Building the Kantorovich potential of four electrons on 10 sites of a square lattice

A finite lattice model has four electrons, at most one per site. The sites are A (3,0), B (2,1), C (3,1), D (0,2), E (1,2), F (2,2), G (3,2), H (0,3), J (1,3), K (2,3):

        A
      B C
  D E F G
  H J K

The Coulomb pair energy 60/r is rounded to w = 60, 42, 30, 27, 21, 20, 19, 17, 14 at squared distances r² = 1, 2, 4, 5, 8, 9, 10, 13, 18. The mean occupations are ρ = A 0.4, B 0.9, C 0.5, D 0.2, E 0.4, F 0.5, G 0.4, H 0.2, J 0.2, K 0.3. A plan is a mixture of configurations (lists of occupied sites) with these means, and V is the least mean repulsion of any plan. No quantum state with these occupations has less.

The pair energies are
   B  C  D  E  F  G  H  J  K
A 42 60 17 21 27 30 14 17 19
B    60 27 42 60 42 21 27 30
C       19 27 42 60 17 21 27
D          60 30 20 60 42 27
E             60 30 42 60 42
F                60 27 42 60
G                   19 27 42
H                      60 30
J                         60

Given any potential u on the sites, call a configuration's repulsion minus its sum of u its net energy. If c is the lowest of the 210 net energies, averaging gives V ≥ c + Σ u_i ρ_i. Start from the Fermi–Amaldi potential, 3/4 of Σ_{j≠i} w_ij ρ_j, rounded: u = A 88, B 101, C 115, D 87, E 110, F 129, G 111, H 78, J 102, K 101. The lowest is CDFJ, with c = 196 − 115 − 87 − 129 − 102 = −237, so V ≥ −237 + 420.2 = 183.2.

If every lowest configuration has at most k electrons in a set S, but ρ(S) > k, raising u on S by δ gains δ(ρ(S) − k), until a fuller configuration ties. Each step scans many sets for an S with a large gain. It lists the configurations that are lowest, then one that ties with them soonest and its present net energy. A site written twice counts double, and is raised by 2δ.
1. S = B has ρ = 0.9 but gets none from CDFJ. ABGJ has 1 there, at 185 − 88 − 101 − 111 − 102 = −217, so δ = 20. Now u = (88, 121, 115, 87, 110, 129, 111, 78, 102, 101), c = −237, V ≥ 201.2.
2. S = BEF has ρ = 1.8 but gets 1 from ABGJ, CDFJ. ABFH has 2 there, at 191 − 88 − 121 − 129 − 78 = −225, so δ = 12. Now u = (88, 133, 115, 87, 122, 141, 111, 78, 102, 101), c = −249, V ≥ 210.8.
3. S = BCFG has ρ = 2.3 but gets 2 from ABFH, ABFJ, ABGJ, CDFJ. BCFH has 3 there, at 227 − 133 − 115 − 141 − 78 = −240, so δ = 9. Now u = (88, 142, 124, 87, 122, 150, 120, 78, 102, 101), c = −267, V ≥ 213.5.
4. S = EFK has ρ = 1.2 but gets at most 1 from ABFH, ABFJ, ABGJ, BCFH, CDFJ. BCEK has 2 there, at 228 − 142 − 124 − 122 − 101 = −261, so δ = 6. Now u = (88, 142, 124, 87, 128, 156, 120, 78, 102, 107), c = −273, V ≥ 214.7.
5. S = FGK has ρ = 1.2 but gets 1 from ABFH, ABFJ, BCEK, BCFH, CDFJ. BEGK has 2 there, at 228 − 142 − 128 − 120 − 107 = −269, so δ = 4. Now u = (88, 142, 124, 87, 128, 160, 124, 78, 102, 111), c = −277, V ≥ 215.5.
6. S = ACG has ρ = 1.3 but gets 1 from ABFH, ABFJ, BCEK, BCFH, BEGK, CDFJ, CDFK. ABEG has 2 there, at 207 − 88 − 142 − 128 − 124 = −275, so δ = 2. Now u = (90, 142, 126, 87, 128, 160, 126, 78, 102, 111), c = −279, V ≥ 216.1.
7. S = BD has ρ = 1.1 but gets 1 from ABEG, ABFH, ABFJ, ADFG, BCEK, BCFH, BEGK, CDFJ, CDFK. BDGK has 2 there, at 188 − 142 − 87 − 126 − 111 = −278, so δ = 1. Now u = (90, 143, 126, 88, 128, 160, 126, 78, 102, 111), c = −280, V ≥ 216.2.
8. S = ABCCFGGJK has ρ = 4.1 but gets at most 4 from ABEG, ABFH, ABFJ, ADFG, BCEK, BCFH, BDGK, BEGK, CDFJ, CDFK. BCFJ has 5 there, at 252 − 143 − 126 − 160 − 102 = −279, so δ = 1. Now u = (91, 144, 128, 88, 128, 161, 128, 78, 103, 112), c = −284, V ≥ 216.3.

The lowest configurations can now be mixed into ρ, and such a plan attains the bound:
probability | configuration | repulsion | sum of u
0.2 | ABEG | 42 + 21 + 30 + 42 + 42 + 30 = 207 | 491
0.2 | BCEK | 60 + 42 + 30 + 27 + 27 + 42 = 228 | 512
0.2 | BCFH | 60 + 60 + 21 + 42 + 17 + 27 = 227 | 511
0.1 | ABFJ | 42 + 27 + 17 + 60 + 27 + 42 = 215 | 499
0.1 | ADFG | 17 + 27 + 30 + 30 + 20 + 60 = 184 | 468
0.1 | BCFJ | 60 + 60 + 27 + 42 + 21 + 42 = 252 | 536
0.1 | BDGK | 27 + 42 + 30 + 20 + 27 + 42 = 188 | 472
Hence V = 0.2·207 + 0.2·228 + 0.2·227 + 0.1·215 + 0.1·184 + 0.1·252 + 0.1·188 = 216.3, which is 63.51 below the mean field, Σ_{i<j} w_ij ρ_i ρ_j = 279.81. Relative to that 63.51, the gap was 52% initially, 8.7% after step 2, 2.5% after step 4, 0.31% after step 6 and 0.16% after step 7.

Since c doesn't depend on ρ, the same u is a tangent bound for every other density:
charge moved | tangent bound | exact | an optimal plan
0.1 from D to A | 216.3 + 0.1·3 = 216.6 | 218 | 0.2 ABEG + 0.2 BCEK + 0.2 BCFH + 0.1 ABFJ + 0.1 ABGK + 0.1 ADFG + 0.1 BCFJ
0.2 from F to G | 216.3 − 0.2·33 = 209.7 | 211.3 | 0.2 ABEG + 0.2 ABGJ + 0.2 BCEK + 0.2 BCFH + 0.1 BDGK + 0.1 CDFG
0.3 from G to J | 216.3 − 0.3·25 = 208.8 | 210.7 | 0.4 ABFJ + 0.2 BCEK + 0.1 BCDK + 0.1 BCEH + 0.1 BEGH + 0.1 CDFJ
0.5 from B to C | 216.3 − 0.5·16 = 208.3 | 219.1 | 0.2 ACFH + 0.2 ACFJ + 0.2 BCEG + 0.1 BCDK + 0.1 BCEK + 0.1 CDFG + 0.1 CEGK